An off-centre donor in a parabolic well and a perpendicular magnetic field

The confinement has ω_z = 2, and B = 1 lies along z. In effective atomic units and without spin, H = ½(p + A)² + 2(z − 1)² − 1/r, with A = (−½y, ½x, 0). Enclose E, the lowest level with L_z = m = −1, in the 3D continuum.

Bounds, including intermediate ones, are rounded outwards (lower ones down, upper ones up), and each ε up to which W ≥ 0 is proved is rounded down. Gaps and percentages come from the printed numbers.

In this sector H = H₀ − 1/r with H₀ = ½p² + 0.125ρ² + 2z² − 4z + 1.5, where ρ² = x² + y². Its transverse frequency is 0.5. Its spectrum in the sector starts at E₀ = 2·0.5 + 0.5·2 − 0.5 = 1.5.

Dropping the harmonic terms leaves the Coulomb level n = 2, so E ≥ −1/8 − 0.5. By the diamagnetic inequality, 0.305(p + A)² − 1/r ≥ −0.5/0.61. The rest of H is at least 0.8194, so E ≥ −0.0003. The tangent 0.125ρ² ≥ 0.433 − 0.375/ρ² turns |m| = 1 into 0.5 and n into 1.5, so dropping the well in z, E ≥ −0.2893. Giving 0.16p² to the attraction puts its level n = 2 at −0.125/0.32. Then H₀ − 0.16p² starts at 2·√0.68 − 0.5 ≥ 1.1492. Together, E ≥ 0.7585. From above, the trial function r e^(−λr) with nℓ = 2p has ⟨H⟩ = 0.5λ² − 0.5λ + 1.5 + 3.75/λ², and λ = 1.8 gives E ≤ 3.3775.

To prove E ≥ ε, show that H − ε has no negative eigenvalue. For a share t of the kinetic energy, write H − ε = [t(p² + λ²)/2 − 1/r] + W. The bracket is diagonal in the Sturmians, which are Coulomb functions with the common exponent λ and ⟨1/r⟩ = 1. Its entries are tλn − 1, with n = radial nodes + ℓ + 1, so only the first few are negative. If W ≥ 0, then W ≥ WP(PWP)⁻¹PW for any projector P (Aronszajn), and with P on a few Sturmians that leaves a finite matrix. For one function φ, with w = ⟨s, Wφ⟩ on each Sturmian s, the determinant changes sign, so that one negative eigenvalue is lifted, if ⟨φ, Wφ⟩ + Σw²/(tλn − 1) < 0. Sturmians left out of a table have w = 0.

Take t = 0.183, λ = 2.2 and ε = 0.84. Then H₀ − 0.0915p² starts at 2·√0.817 − 0.5 ≥ 1.3077. That is at least ε + tλ²/2 = 1.28286, so W ≥ 0. For the single Sturmian φ with nℓ = 2p,
  Wφ = [3.5948/r − 1.76 + 0.125ρ² + 2z² − 4z]φ.
The table has each operator's element between s and φ at λ = 1. By scaling, w is their sum with the weights −1.76/2.2 = −0.8, 0.125/2.2³ ≈ 0.011739, 2/2.2³ ≈ 0.18783 and −4/2.2² ≈ −0.82645, plus 3.5948 for s = φ.
s (nℓ) | overlap | ρ² | z² | z | w | tλn − 1 | w²/(tλn − 1)
2p | 2 | 12 | 3 | 0 | 2.6992 | −0.1948 | −37.401
3p | −1 | −18 | −9/2 | 0 | −0.25654 | 0.2078 | 0.31671
3d | 0 | 0 | 0 | 3 | −2.4794 | 0.2078 | 29.583
4p | 0 | 18√10/5 | 9√10/10 | 0 | 0.66821 | 0.6104 | 0.73150
4d | 0 | 0 | 0 | −√6/2 | 1.0122 | 0.6104 | 1.6785
4f | 0 | −8√15/5 | 8√15/5 | 0 | 1.0912 | 0.6104 | 1.9507
5p | 0 | −6√5/5 | −3√5/10 | 0 | −0.15750 | 1.013 | 0.0245
5f | 0 | 2√30/5 | −2√30/5 | 0 | −0.38580 | 1.013 | 0.14693
The last column and ⟨φ, Wφ⟩ = 2.6992 add up to −0.27 < 0. That lifts the bracket's only negative entry, so E ≥ 0.84.

Now P takes all Sturmians with n ≤ N. The upper bound is Rayleigh–Ritz's in the same shells, with its own λ, and both are checked in interval arithmetic.
N | functions | λ | t | lower | upper | gap/binding | seconds, given λ
2 | 1 | 2.4 | 0.162 | 0.86 | 3.4 | 4.8 | 0.01
3 | 3 | 2.3 | 0.149 | 0.948 | 1.42 | 0.90 | 0.01
4 | 6 | 1.9 | 0.188 | 0.962 | 1.19 | 0.43 | 0.01
6 | 15 | 3 | 0.0955 | 0.9723 | 1.017 | 0.085 | 0.02
8 | 28 | 3 | 0.09508 | 0.97468 | 0.9824 | 0.015 | 0.02
11 | 55 | 3 | 0.09498 | 0.975227 | 0.97597 | 0.0014 | 0.03
15 | 105 | 4 | 0.0582 | 0.975253 | 0.9752898 | 7.0e-5 | 0.08
21 | 210 | 5 | 0.03883 | 0.9752797 | 0.97528093 | 2.3e-6 | 0.3
29 | 406 | 5 | 0.038 | 0.97528089050 | 0.97528089082 | 6.1e-10 | 0.2
The binding energy obeys 0.52471910918 ≤ E₀ − E ≤ 0.52471910950, and relative gaps use its lower end. The earlier lower bounds fall short of the best upper one by 305% (free atom), 186% (diamagnetic inequality), 241% (tangent), 41% (shared kinetic energy) and 26% (one-function projection).

Keeping only the lowest angular momenta, at N = 15 and the same λ, with t searched afresh:
max ℓ | its weight in ψ at N = 29 (uncertified) | lower | upper
1 | 0.5498 | 0.72 | 3.3
2 | 0.3859 | 0.904 | 1.29
3 | 0.0162 | 0.965 | 1.12
4 | 0.0342 | 0.9672 | 1.055
5 | 0.0102 | 0.9738 | 0.995

At N = 15 and λ = 4, a small t leaves more Sturmians with tλn < 1, and a large t makes W ≥ 0 fail sooner:
t | 1/(tλ) | W ≥ 0 is proved up to ε = | lower
0.006 | 41.7 | 1.4459 | none found
0.01 | 25.0 | 1.4099 | none found
0.03 | 8.33 | 1.2297 | 0.97466
0.0582 | 4.30 | 0.9753 | 0.975253
0.11 | 2.27 | 0.5067 | 0.506

The best Ritz function's moments (uncertified), with the first trial's in brackets, are ⟨1/r⟩ ≈ 0.551 (0.900), ⟨ρ²⟩ ≈ 3.31 (1.85), ⟨z²⟩ ≈ 1.17 (0.463) and ⟨z⟩ ≈ 0.958 (0).

Other levels, bounded the same way:
sector | level | lower | upper | level − E ≥ | ≤
m = 0 | 1 | 0.72010 | 0.72011 | −0.25519 | −0.25517
m = −2 | 1 | 1.07756 | 1.07757 | 0.10227 | 0.10229
m = −3 | 1 | 1.13705 | 1.13706 | 0.16176 | 0.16178

The sector's lowest level of H + gz is concave in g, and its slope is the mean ⟨z⟩. So the chords between lower bounds at ±g and E ≤ 0.97528089082 enclose that mean.
g | lower at g | lower at −g | mean ≥ | ≤
1 | 1.80891933380 | −0.10846141547 | 0.83 | 1.09
0.1 | 1.06983715718 | 0.87822167513 | 0.945 | 0.971
0.01 | 0.98484908861 | 0.96568766270 | 0.9568 | 0.9594